Lehmann's bounds on four ¹Ag levels of two electrons on four charges 5/4 (60° rhombus, R = 1.5 bohr)

Two electrons move in the continuum around fixed point charges: X(1), X(2), X(3) and X(4) go round a rhombus of side R, whose angle at X(1) is 60°, where R = 1.5. In atomic units Ĥ = h₁ + h₂ + 1/r₁₂, with h = −∇²/2 − (5/4)/r_X(1) − (5/4)/r_X(2) − (5/4)/r_X(3) − (5/4)/r_X(4). Energies omit the Coulomb energy among the centres, 5·(25/16)/1.5 + (25/16)/2.598 ≈ 5.810. The point group is D2h, with X(1) at (1.30, 0, 0), X(2) at (0, 0.75, 0), X(3) at (−1.30, 0, 0) and X(4) at (0, −0.75, 0). In the sector ¹Ag (totally symmetric), the levels are E₀ ≤ E₁ ≤ …, with each multiplet counted once. Enclose the lowest few together.

Energy bounds are rounded outwards (lower ones and ρ down, upper ones up), and certified gaps are rounded up. Heights above E₀ and their percentages come from the printed bounds.

The states of h below −0.66 are counted by the eigenvalues above 1 of its Birman–Schwinger kernel. Expanding that in 1540 Sturmians, with a bound on the rest, shows that eigenvalue number 29 is at most 0.964, so there are only 28: 7×ag + 5×b₃u + 5×b₂u + 4×b₁u + 2×b₁g + 2×b₂g + 2×b₃g + au. Gaussian orbitals |i⟩ approximate those, and b₁u + 3×ag + 2×b₃u + b₁g + b₂g + b₃g + b₂u more allow for correlation. Bounds on their residuals prove h ≥ Σ eᵢ|i⟩⟨i| − 0.66(1 − P), where P projects on all 38. These are the main ones used below, with their radius about the centre of charge, their mean inverse distance from each kind of centre (which shows where they sit) and their e:

orbital | √⟨r²⟩ | ⟨1/r_X(1)⟩ | ⟨1/r_X(2)⟩ | e
1ag | 1.11 | 0.80 | 1.09 | −3.615
1b₃u | 1.55 | 1.00 | 0.68 | −2.673
1b₂u | 1.42 | 0.60 | 1.08 | −2.473
2ag | 1.9 | 0.85 | 0.71 | −1.899
3ag | 2.5 | 0.48 | 0.51 | −1.497
4ag | 2.6 | 0.41 | 0.48 | −1.218
5ag | 4.1 | 0.35 | 0.34 | −0.932

Without repulsion a configuration has its bare energy, the sum of its e. A state with an electron outside P is only known to lie above −3.615 − 0.66 = −4.275, a ceiling on every bound from these orbitals. Bazley's projection restores part of the repulsion: by Cauchy–Schwarz, 1/r₁₂ is at least the operator that is (Q r₁₂ Q)⁻¹ on a set Q of configurations and 0 elsewhere, so that replacement lowers every level.

Alone in Q, a configuration is lifted by 1/⟨r₁₂⟩, which is less than its true ⟨1/r₁₂⟩, while the others stay at their bare energies. The lowest few are:

sector | configuration | bare | ⟨r₁₂⟩ | bare + 1/⟨r₁₂⟩ | ⟨1/r₁₂⟩
¹Ag | (1ag)² | −3.615 − 3.615 = −7.230 | 1.432 | −6.53 | 0.902
¹Ag | 1ag 2ag | −3.615 − 1.899 = −5.514 | 1.964 | −5.00 | 0.728
¹Ag | (1b₃u)² | −2.673 − 2.673 = −5.346 | 1.967 | −4.84 | 0.738
¹Ag | 1ag 3ag | −3.615 − 1.497 = −5.112 | 2.525 | −4.72 | 0.527
¹Ag | (1b₂u)² | −2.473 − 2.473 = −4.946 | 1.817 | −4.40 | 0.766
¹Ag | 1ag 4ag | −3.615 − 1.218 = −4.833 | 2.623 | −4.45 | 0.470
¹Ag | 1ag 5ag | −3.615 − 0.932 = −4.547 | 3.932 | −4.29 | 0.342

That projection supplies a ρ ≤ Eₙ. Take the lowest n Ritz functions ψ of K correlated Gaussians, with upper bounds λ and residuals r = (Ĥ − λ)ψ. If their matrix of (Ĥ − x)(Ĥ − ρ) has k negative eigenvalues, then at least k levels lie between x and ρ, so Eₙ₋ₖ > x. That is Lehmann's bound. Even with half its kinetic energy, h is certified to stay above −4.5. So with T the electrons' kinetic energy and any s > 0, Ĥ + c ≥ (T + s)/2 for c = 9 + s/2. Dividing the product by Ĥ + c gives a weighted bound, in which (ρ + c)μ takes the place of ‖r‖² when x is near λ, for a certified μ ≥ 2⟨r|(T + s)⁻¹|r⟩. For comparison, "one by one" estimates the gap from applying that to single functions from the top down, each taking as its ρ the better of the result for the level above and Bazley's bound on it.

¹Ag has 10·11/2 (ag⊗ag) + 7·8/2 (b₃u⊗b₃u) + 6·7/2 (b₂u⊗b₂u) + 5·6/2 (b₁u⊗b₁u) + 3·4/2 (b₁g⊗b₁g) + 3·4/2 (b₂g⊗b₂g) + 3·4/2 (b₃g⊗b₃g) + 1·2/2 (au⊗au) = 138 configurations. With Q made from the lowest orbitals:

orbitals | size of Q | E₀ ≥ | E₁ ≥ | E₂ ≥ | E₃ ≥ | E₄ ≥
1 | 1 | −6.532 | −5.514 | −5.346 | −5.112 | −4.946
2 | 2 | −6.518 | −5.514 | −5.112 | −4.946 | −4.833
3 | 3 | −6.504 | −5.514 | −5.112 | −4.833 | −4.817
4 | 4 | −6.500 | −5.514 | −5.112 | −4.833 | −4.817
6 | 9 | −6.478 | −5.016 | −4.833 | −4.732 | −4.664
9 | 15 | −6.477 | −5.016 | −4.730 | −4.661 | −4.547
13 | 22 | −6.471 | −5.011 | −4.726 | −4.651 | −4.547
28 | 78 | −6.465 | −5.000 | −4.716 | −4.637 | −4.448
33 | 109 | −6.445 | −4.981 | −4.700 | −4.618 | −4.447
38 | 138 | −6.436 | −4.975 | −4.697 | −4.604 | −4.440

Take n = 4, ρ = −4.44, s = 2 and c = 10. In brackets is each Ritz value's gap to its weighted lower bound, with both rounded outwards:

K | λ₀ | λ₁ | λ₂ | λ₃ | seconds
8 | −6.349 (no bound) | −4.871 (no bound) | −4.611 (no bound) | −4.428 (no bound) | 0.6
16 | −6.390 (0.987) | −4.925 (1.574) | −4.651 (1.179) | −4.515 (0.963) | 1.4
32 | −6.404 (0.028) | −4.948 (0.580) | −4.674 (0.429) | −4.550 (0.374) | 4.3
64 | −6.4072 (0.0054) | −4.955 (0.037) | −4.679 (0.080) | −4.560 (0.182) | 12
128 | −6.40789 (0.00084) | −4.9565 (0.0047) | −4.6800 (0.0092) | −4.562 (0.033) | 43
256 | −6.40799 (0.00012) | −4.95673 (0.00066) | −4.6801 (0.0014) | −4.5628 (0.0043) | 170

At K = 256, the certified gaps compare with the estimates from the matrix's diagonal alone:

level | ‖r‖²/(ρ − λ) | unweighted gap | μ(ρ + c)/(ρ − λ) | weighted gap | one by one
E₀ | 0.0971/1.96799 ≈ 0.049 | 0.051 | 3.71×10⁻⁵·5.56/1.96799 ≈ 0.00010 | 0.00012 | 0.00013
E₁ | 0.106/0.51673 ≈ 0.21 | 0.36 | 6.04×10⁻⁵·5.56/0.51673 ≈ 0.00065 | 0.00066 | 0.0012
E₂ | 0.0695/0.2401 ≈ 0.29 | 0.48 | 5.31×10⁻⁵·5.56/0.2401 ≈ 0.0012 | 0.0014 | 0.0026
E₃ | 0.0902/0.1228 ≈ 0.73 | 0.41 | 9.20×10⁻⁵·5.56/0.1228 ≈ 0.0042 | 0.0043 | 0.0042

level | leading configurations (uncertified) | best enclosure | height above E₀
E₀ | (1ag)² 96% | [−6.40811, −6.40799] | —
E₁ | 1ag 2ag 68%, (1b₃u)² 25% | [−4.95739, −4.95673] | [1.45060, 1.45138] (±0.027%)
E₂ | 1ag 3ag 66%, (1b₃u)² 16% | [−4.6815, −4.6801] | [1.72649, 1.72801] (±0.044%)
E₃ | (1b₃u)² 51%, 1ag 3ag 23% | [−4.5671, −4.5628] | [1.84089, 1.84531] (±0.12%)